Heat-bath dynamics of sequences of 4 letters with forbidden neighbours

Each site of an infinite chain holds one of a, b, c, d. There may be no string ad, bc, cb, cc, da or dd. A configuration's weight has a factor 2 for each d. At rate 1 each site is redrawn given all the others. Bound the generator's gap Δ in equilibrium.

All bounds are rounded outwards (lower ones down, upper ones up). The percentage width comes from the printed bounds, as does the factor after “at least”, which is rounded down.

Minus the generator is H = Σhᵢ, with projectors hᵢ = 1 − (conditional average over site i). In each context, with a dot for that site, the odds of a:b:c:d are
1:1:1:0 in a·a
1:1:0:0 in a·b b·a
0:1:1:0 in a·d d·a d·d
1:1:0:2 in b·b
1:0:0:2 in b·c c·b c·c
Elsewhere its value is forced.
The moves connect all fillings of 3 or more sites, so only constants are invariant.

H² is H plus anticommutators, and only nearby ones can be negative. They obey {hᵢ,hⱼ} ≥ −c(hᵢ + hⱼ), with c the largest canonical correlation below 1 between the two sites, given the rest. The leading cases, one for each nonzero value:
context | joint weights | c²
a··a | [[1,1,1,0], [1,1,0,0], [1,0,0,0], [0,0,0,0]] | (9x − 1)(4x − 1) = 0, x = 1/4
a··b | [[1,1,0,0], [1,1,0,2], [1,0,0,2], [0,0,0,0]] | 144x² − 46x + 1 = 0, x = (23 + √385)/144
a··c | [[1,0,0,0], [1,0,0,2], [1,0,0,2], [0,0,0,0]] | 2/9
b··b | [[1,1,0,0], [1,1,0,2], [0,0,0,0], [0,2,0,0]] | 16x² − 9x + 1 = 0, x = (9 + √17)/32
b··c | [[1,0,0,0], [1,0,0,2], [0,0,0,0], [0,0,0,0]] | 2²/(1·3·2·2) = 1/3
b··d | [[0,1,1,0], [0,1,0,0], [0,0,0,0], [0,2,2,0]] | 1/8
So c ≤ 0.641: H² ≥ (1 − 2c)H has coefficient −0.282 and fails.

The transfer matrix on a, b, c, d is [[1,1,1,0], [1,1,0,2], [1,0,0,2], [0,1,1,0]]. From x⁴ − 2x³ − 5x² + 7x − 2 = 0 its top eigenvalue is 2.967, with left vector (1, 1.183, 0.7840, 1.326) and right (1, 1.183, 0.7840, 0.6629). Unrounded, these give P(aa) = 0.087, P(ab) = 0.102, P(ac) = 0.068, P(ba) = 0.102, P(bb) = 0.121, P(bd) = 0.136, P(ca) = 0.068, P(cd) = 0.090, P(db) = 0.136, P(dc) = 0.090.

Upper bounds. A test function Σₓe^(ikx)uₓ gives Δ ≤ f/S, its Dirichlet form over its variance, per site. Below, [w] is 1 where the string w occurs and 0 elsewhere. For u = [c] − [d] at k = π, f sums probability × rate × |change|² over one direction of each move that contributes: a(c→a)a 0.0292 × 1/3 × 1; a(c→b)a 0.0292 × 1/3 × 1; a(c→b)d 0.0387 × 1/2 × 1; b(d→a)b 0.0817 × 1/4 × 1; b(d→a)c 0.0541 × 1/3 × 1; b(d→b)b 0.0817 × 1/4 × 1; c(d→a) 0.0900 × 1/3 × 1; d(c→b) 0.0900 × 1/2 × 1. S is the Fourier sum of the covariances at all distances, and both come from unrounded values. The best few distinct bounds from each length of string, with k the best multiple of π/2 or π/3 for each u:
u | mean | covariance at distance 0, 1, … | k | S | f | Δ ≤
[d] | 0.226 | 0.175, −0.0510, 0.0516 | π | 0.621 | 0.0889 | 0.144
[a] − [c] | 0.0990 | 0.405, −0.0590, 0.0858 | π | 1.075 | 0.2359 | 0.220
[b] − [d] | 0.134 | 0.567, −0.168, 0.157 | π | 1.97 | 0.279 | 0.142
[c] − [d] | −0.0679 | 0.379, −0.185, 0.152 | π | 1.788 | 0.1727 | 0.0966
[bd] | 0.136 | 0.117, −0.0184, 0.0124 | π | 0.2374 | 0.1039 | 0.438
[cd] | 0.0900 | 0.0819, −0.00810, 0.0124 | π | 0.180 | 0.0750 | 0.417
Optimizing u on 2, 3, 4, 5 sites (6, 16, 42, 110 parameters, 0.08 s) gives Δ ≤ 0.0485, 0.0451, 0.0443, 0.0441 at k = π.

Lower bounds. Let εₘ be the least nonzero level of m consecutive terms with the worst fixed boundary. Terms more than 1 apart commute, so their products are ≥ 0, and ‖h‖ ≤ 1. Squaring the block and adding its translates, as Knabe did, then gives Δ ≥ (mεₘ − 1)/(m − 1), which no length below makes positive. A semidefinite program also finds a γ for which H² − γH splits into positive m-term pieces and positive distant products, so Δ ≥ γ.
m | largest matrix | εₘ ≥ | that boundary | unknowns in the program | γ | seconds
2 | 7 | 0.3596 | b…b | 14 | fails (≈ −0.17) | 0.04
3 | 18 | 0.2141 | a…b | 136 | fails (≈ −0.086) | 0.08
4 | 46 | 0.1476 | b…b | 1038 | 0.00726 | 0.8
5 | 119 | 0.1204 | a…b | 7392 | 0.0333 | 81
6 | 309 | 0.0990 | b…b | – | not run | 0.4

So 0.0333 ≤ Δ ≤ 0.0441, a width of 24% of the upper bound. The level ε₆ exceeds Δ by a factor of at least 2.2.